Orientation of ⁹Be⁸⁰Se in 15 kV/cm and 80 GW/cm²

Treat ⁹Be⁸⁰Se as a rigid linear rotor with B = 17.27 GHz. A static field of 15 kV/cm acts on its dipole of 4.93 D, and a nonresonant laser of 80 GW/cm², polarized along that field, acts on its polarizability anisotropy of 2.7 Å³ (B3LYP/def2-TZVPPD). The coupling is 0.5034 GHz per D·kV/cm and 0.3163 GHz per Å³·GW/cm². In units of B, rounded, with constants dropped and nuclear spin ignored,

H = J² − 2.16 cos θ − 3.96 cos²θ,

where θ is the angle between axis and field. The angular momentum J has projection M = 0 on the field. Bound the lowest energy E in this sector, and its ⟨cos θ⟩. All claims are about this model, not about experiment.

Bounds, including derived ones and the tabulated min U and max U, are rounded outwards (lower ones down, upper ones up). Slacks come from the printed numbers.

Put c = cos θ and write the state's θ dependence as f(c). Then H takes f to −(1 − c²)f″ + 2cf′ + (−2.16c − 3.96c²)f. Dropping the derivatives gives E ≥ −6.12, from c = 1. The field-free state f = 1 has ⟨c⟩ = 0 and ⟨c²⟩ = 1/3, so E ≤ −1.320.

For f = exp(∫W dc) the local energy is

U = −2.16c − 3.96c² + 2cW − (1 − c²)(W′ + W²),

and Barta's inequalities put E between its least and greatest values on [−1, 1]. The least is concave in W, so finding a good polynomial W is a convex problem.

W = 1.1 gives U = −1.21 + 0.04c − 2.75c², with minima −4.00 at c = −1 and −3.92 at c = 1.

W = 1.13 + 0.61c gives U = −1.8869 − 1.2786c − 1.2252c² + 1.3786c³ + 0.3721c⁴, with minima −2.840 at c = −1 and −2.838 at c = 0.78.

W = 1.3535 + 0.642c − 0.274c² gives U ≈ −2.47396 − 0.64289c + 0.12752c² + 0.99371c³ − 0.40463c⁴ − 0.35182c⁵ + 0.07508c⁶, with minima −2.6750 at c = −1, −2.6763 at c = 0.56 and −2.6770 at c = 1.

In the table, Ritz's upper bound uses a polynomial f of one degree more than W. Degree 25 gives E ≤ −2.64357760, which is 1.32 below the field-free state's energy. Slack is the distance from min U up to that bound, relative to 1.32. The moments are those of the dual optimum, an uncertified distribution on the lowest points of U.

degree of W | min U | slack | max U | Ritz | ⟨c⟩ | ⟨c²⟩ | time
0 | −4.0 | 103% | −1.2 | −2.18 | 0.000 | 1.000 | 30 ms
1 | −2.84 | 15% | −1.6 | −2.578 | 0.586 | 0.634 | 40 ms
2 | −2.677 | 2.5% | −2.25 | −2.6380 | 0.675 | 0.585 | 70 ms
3 | −2.6470 | 0.26% | −2.585 | −2.64331 | 0.689 | 0.577 | 90 ms
5 | −2.64412 | 0.041% | −2.49 | −2.64357739 | 0.686 | 0.576 | 200 ms
7 | −2.643595 | 0.0013% | −2.6419 | −2.64357760 | 0.687 | 0.576 | 200 ms
10 | −2.64357826 | 5.0×10⁻⁵% | −2.643563 | −2.64357760 | 0.687 | 0.576 | 400 ms

The state of degree 25 has ⟨c⟩ = 0.687 and ⟨c²⟩ = 0.576. Altogether −2.64357826 ≤ E ≤ −2.64357760, or about −45.65 GHz for ⁹Be⁸⁰Se. Ritz's bound is at least as close as Barta's in every row. The constant W = 2.16/2 would make U flat, and the bound exact, if the cos²θ coupling were W² ≈ 1.17 in place of 3.96.

E is concave in the coupling x = 2.16 of cos θ, with slope −⟨cos θ⟩. Lower bounds on either side (each from its own W), with the Ritz bound at x (rounded up), therefore enclose the slope. W of degree 0 gives E ≥ −4 at x = −0.84 and E ≥ −4.9 at 5.16, so (−4 + 2.6)/3 ≤ ⟨cos θ⟩ ≤ (−2.6 + 4.9)/3, or −0.5 ≤ ⟨cos θ⟩ ≤ 0.8. W of degree 1 gives E ≥ −2.28 at x = 1.16 and E ≥ −3.45 at 3.16, so (−2.28 + 2.64)/1 ≤ ⟨cos θ⟩ ≤ (−2.64 + 3.45)/1, or 0.36 ≤ ⟨cos θ⟩ ≤ 0.81. W of degree 10 gives E ≥ −2.6367129 at x = 2.15 and E ≥ −2.6504496 at 2.17, so (−2.6367129 + 2.6435776)/0.01 ≤ ⟨cos θ⟩ ≤ (−2.6435776 + 2.6504496)/0.01, or 0.68647 ≤ ⟨cos θ⟩ ≤ 0.68720. The mean dipole of ⁹Be⁸⁰Se along the field is between 3.3842 and 3.3879 D.

Gaps and ratios use the printed bounds unless stated. Intermediate decimals and uncertified values are each rounded from full precision. The final lower bound is the table's at degree 10.